Ising model on the tetragonal hyperhoneycomb net, with J₁, J₁′, J₂, J₂′ and h

The infinite tetragonal hyperhoneycomb net has sites (0,1,−1), (0,0,0), (0,0,2), (1,0,3), repeated with periods (2,0,0), (0,2,0) and (1,1,6), with metric R² = 3x² + 3y² + z². Each site has a spin σ = ±1, and H = Σ J σᵢσⱼ − Σ h σᵢ, counting each pair once, with couplings labelled by symmetry class.

class | R² | example | pairs per site
1 | 4 | (0,1,−1) to (0,0,0), Δz = ±1 | 1
1′ | 4 | (0,0,0) to (0,0,2), Δz = ±2 | 1/2
2 | 12 | (0,0,0) to (1,0,3), Δz = ±3 | 2
2′ | 12 | (0,0,0) to (0,2,0), ends share 1 class-1 neighbour | 1

Bound the ground-state energy per site, E₀, for (J₁, J₁′, J₂, J₂′, h) = (3, 2, −1, 2, 7), (6, 6, 1, 3, 1), (3, −2, 1, 2, 4) and (8, 7, 1, 2, 8).

With spatial averages M = ⟨σ⟩ and C = ⟨σᵢσⱼ⟩, the energy per site is E = J₁C₁ + (1/2)J₁′C₁′ + 2J₂C₂ + J₂′C₂′ − hM. An inequality that holds in every state of a small cluster can be averaged over all the cluster's symmetry images. That makes it a linear constraint on these moments in any configuration, periodic or not. Below, a, b, c, … are the values on a cluster's sites, in order, and brackets give the classes of their pairs. Each step adds a constraint that the last optimum violates, and minimizes E again. The steps were picked from a wider search, with the final certificate known.

For (3, 2, −1, 2, 7), E = −7M + 3C₁ + C₁′ − 2C₂ + 2C₂′. Term by term, E ≥ −15 at the moments (M, C₁, C₁′, C₂, C₂′) = (1, −1, −1, 1, −1).
On the pair a (0,1,−1), b (0,0,0) [in class 1], L₁ = ⟨(1−a)(1−b)⟩ = 1 − 2M + C₁ ≥ 0. It was −2 at the last optimum; now linear programming gives E ≥ −9 at (1, 1, −1, 1, −1).
On (0,0,0), (0,2,0) [in class 2′], L₂ = ⟨(1−a)(1−b)⟩ = 1 − 2M + C₂′ ≥ 0. It was −2; now E ≥ −8 at (0, −1, −1, 1, −1).
On the equilateral triangle a (0,1,−3), b (0,0,0), c (0,2,0) [ab, ac in class 2; bc in 2′], ⟨(b+c−a)²⟩ = 3 − 4C₂ + 2C₂′ ≥ 1, as the sum is odd, so L₃ = 1 − 2C₂ + C₂′ ≥ 0. It was −2; now E ≥ −6 at (0, −1, −1, 0, −1).
On (0,1,−1), (0,0,0), (0,2,0) [ab, ac in 1; bc in 2′], (a+b+c)² ≥ 1 gives L₄ = 1 + 2C₁ + C₂′ ≥ 0. It was −2; now E ≥ −17/3 at (1/3, −1/3, −1, 1/3, −1/3).
On (0,0,0), (0,0,2) [in class 1′], L₅ = ⟨(1−a)(1−b)⟩ = 1 − 2M + C₁′ ≥ 0. It was −2/3; now E ≥ −5 at (1/3, −1/3, −1/3, 1/3, −1/3).
The certificate is E + 5 = 2L₁ + (1/2)L₂ + L₃ + (1/2)L₄ + L₅, in which no term is negative. From above, a search of periodic cells suggests σ = −1 only where 4x + 2y + z ≡ 0, 5, 10, 11 mod 12 (12-site cell). Per cell 8 of 12, 4 of 6, 8 of 24 and 8 of 12 pairs are antiparallel, which matches the optimum, so E₀ = −5.
Relative to the ordering energy (a uniformly random configuration’s energy minus this one’s), 5, the gap went 200%, 80%, 60%, 20%, 13%, 0, and dropping one constraint reopens it to 80% (L₁), 10% (L₂), 27% (L₃), 20% (L₄) or 13% (L₅). For general couplings the multipliers are (J₁ − J₁′ − 2J₂ − 2J₂′ + h)/3 on L₁, (4J₂ + 4J₂′ + h − 2J₁ − J₁′)/6 on L₂, −J₂ on L₃, (2J₁ + J₁′ + 2J₂ + 2J₂′ − h)/6 on L₄ and J₁′/2 on L₅. Varying J₁′ alone, the proof holds for 0 ≤ J₁′ ≤ 5. Above 5 the structure is beaten by σ = −1 only where z ≡ 2 mod 3 (4-site cell), with moments (0, −1, −1, 1, 1).

For (6, 6, 1, 3, 1), E = −M + 6C₁ + 3C₁′ + 2C₂ + 3C₂′. With L₁ to L₅, E ≥ −8 at (0, −1, −1, −1, 1).
On (0,1,−1), (0,0,0), (0,0,2) [ab in 1; bc in 1′; ac in 2], (a+b+c)² ≥ 1 gives L₆ = 1 + C₁ + C₁′ + C₂ ≥ 0. It was −2; now E ≥ −6 at (0, 0, −1, 0, −1).
The certificate is E + 6 = (1/2)L₂ + 2L₄ + 2L₆ + (1 + C₁′) + (1/2)(1 + C₂′). Take σ = −1 only where x + y + z ≡ 0 mod 4 (8-site cell). Per cell 4 of 8, 4 of 4, 8 of 16 and 8 of 8 pairs are antiparallel, which matches the optimum, so E₀ = −6.
Relative to the ordering energy, 6, the gap went 33%, 0, and dropping one constraint reopens it to 50% (L₄) or 33% (L₆). Dropping just L₂ costs nothing. The simpler choice of σ = −1 only where z ≡ 2 mod 3 (4-site cell) has moments (0, −1, −1, 1, 1), so the certificate's nonzero terms are L₂ = 2 and 1 + C₂′ = 2, and it lies (1/2)·2 + (1/2)·2 = 2 above the lower bound.

For (3, −2, 1, 2, 4), E = −4M + 3C₁ − C₁′ + 2C₂ + 2C₂′. With L₁ to L₆, E ≥ −6 at (1/3, −1/3, 1, −1, −1/3).
On (0,0,0), (1,0,3) [in class 2], L₇ = ⟨(1−a)(1−b)⟩ = 1 − 2M + C₂ ≥ 0. It was −2/3; now E ≥ −5 at (0, 0, 1, −1, −1).
On the sites of L₆, (a−b+c)² ≥ 1 gives L₈ = 1 − C₁ − C₁′ + C₂ ≥ 0. It was −1; now E ≥ −14/3 at (1/3, −1/3, 1, −1/3, −1/3).
The certificate is E + 14/3 = (1/3)L₂ + (5/3)L₄ + (5/3)L₇ + (1/3)L₈ + (2/3)(1 − C₁′). Take σ = −1 only where x − y ≡ 0 mod 3 (12-site cell). Per cell 8 of 12, 0 of 6, 16 of 24 and 8 of 12 pairs are antiparallel, which matches the optimum, so E₀ = −14/3.
Relative to the ordering energy, 14/3, the gap went 29%, 7.1%, 0, and dropping one constraint reopens it to 7.1% (L₂), 71% (L₄), 14% (L₇) or 7.1% (L₈). As M = 1/3 − (1/6)L₂ + (1/6)L₄ − (1/3)L₇ + (1/3)L₈ − (1/3)(1 − C₁′), any configuration within ε of E₀ has 1/3 − (1/2)ε ≤ M ≤ 1/3 + ε.

For (8, 7, 1, 2, 8), E = −8M + 8C₁ + (7/2)C₁′ + 2C₂ + 2C₂′. With L₁ to L₈, E ≥ −47/6 at (1/3, −1/3, −1/3, −1/3, −1/3).
On the centred triangle a (0,−1,−1), b (0,1,−1), c (0,0,0), d (0,0,2) [ac, bc in 1; cd in 1′; ad, bd in 2; ab in 2′], ⟨(a+b+c+d−1)²⟩ = 5 − 8M + 4C₁ + 2C₁′ + 4C₂ + 2C₂′ ≥ 1, so L₉ = 2 − 4M + 2C₁ + C₁′ + 2C₂ + C₂′ ≥ 0. It was −4/3; now E ≥ −77/10 at (1/5, −3/5, −3/5, 1/5, 1/5).
The certificate is E + 77/10 = (11/5)L₁ + (19/10)L₄ + (8/5)L₅ + (9/5)L₆ + (1/10)L₉. Take σ = −1 only where 4x + 2y + 5z ≡ 0, 1, 2, 5, 7, 14, 16, 19 mod 20 (20-site cell). Per cell 16 of 20, 8 of 10, 16 of 40 and 8 of 20 pairs are antiparallel, which matches the optimum, so E₀ = −77/10.
Relative to the ordering energy, 77/10, the gap went 1.7%, 0, and dropping one constraint reopens it to 19% (L₁), 19% (L₄), 10% (L₅), 23% (L₆) or 1.7% (L₉). For general couplings the multipliers are (3J₁ − J₁′ − 2J₂ − 6J₂′ + h)/5 on L₁, (2J₁ + J₁′ − 8J₂ + 6J₂′ − h)/10 on L₄, (4J₁′ + 4J₂′ + h − 2J₁ − 12J₂)/10 on L₅, (2J₁ + J₁′ + 2J₂ − 4J₂′ − h)/5 on L₆ and (8J₂ + 4J₂′ + h − 2J₁ − J₁′)/10 on L₉. Varying h alone, the proof holds for 7 ≤ h ≤ 17. Below 7 the structure is beaten by σ = −1 only where z ≡ 2 mod 3 (4-site cell), with moments (0, −1, −1, 1, 1). Above 17 it is beaten by σ = −1 only where 4x + 2y + z ≡ 0, 5, 10, 11 mod 12 (12-site cell), with moments (1/3, −1/3, −1/3, 1/3, −1/3).

The searches whose results were kept took 0.5 s.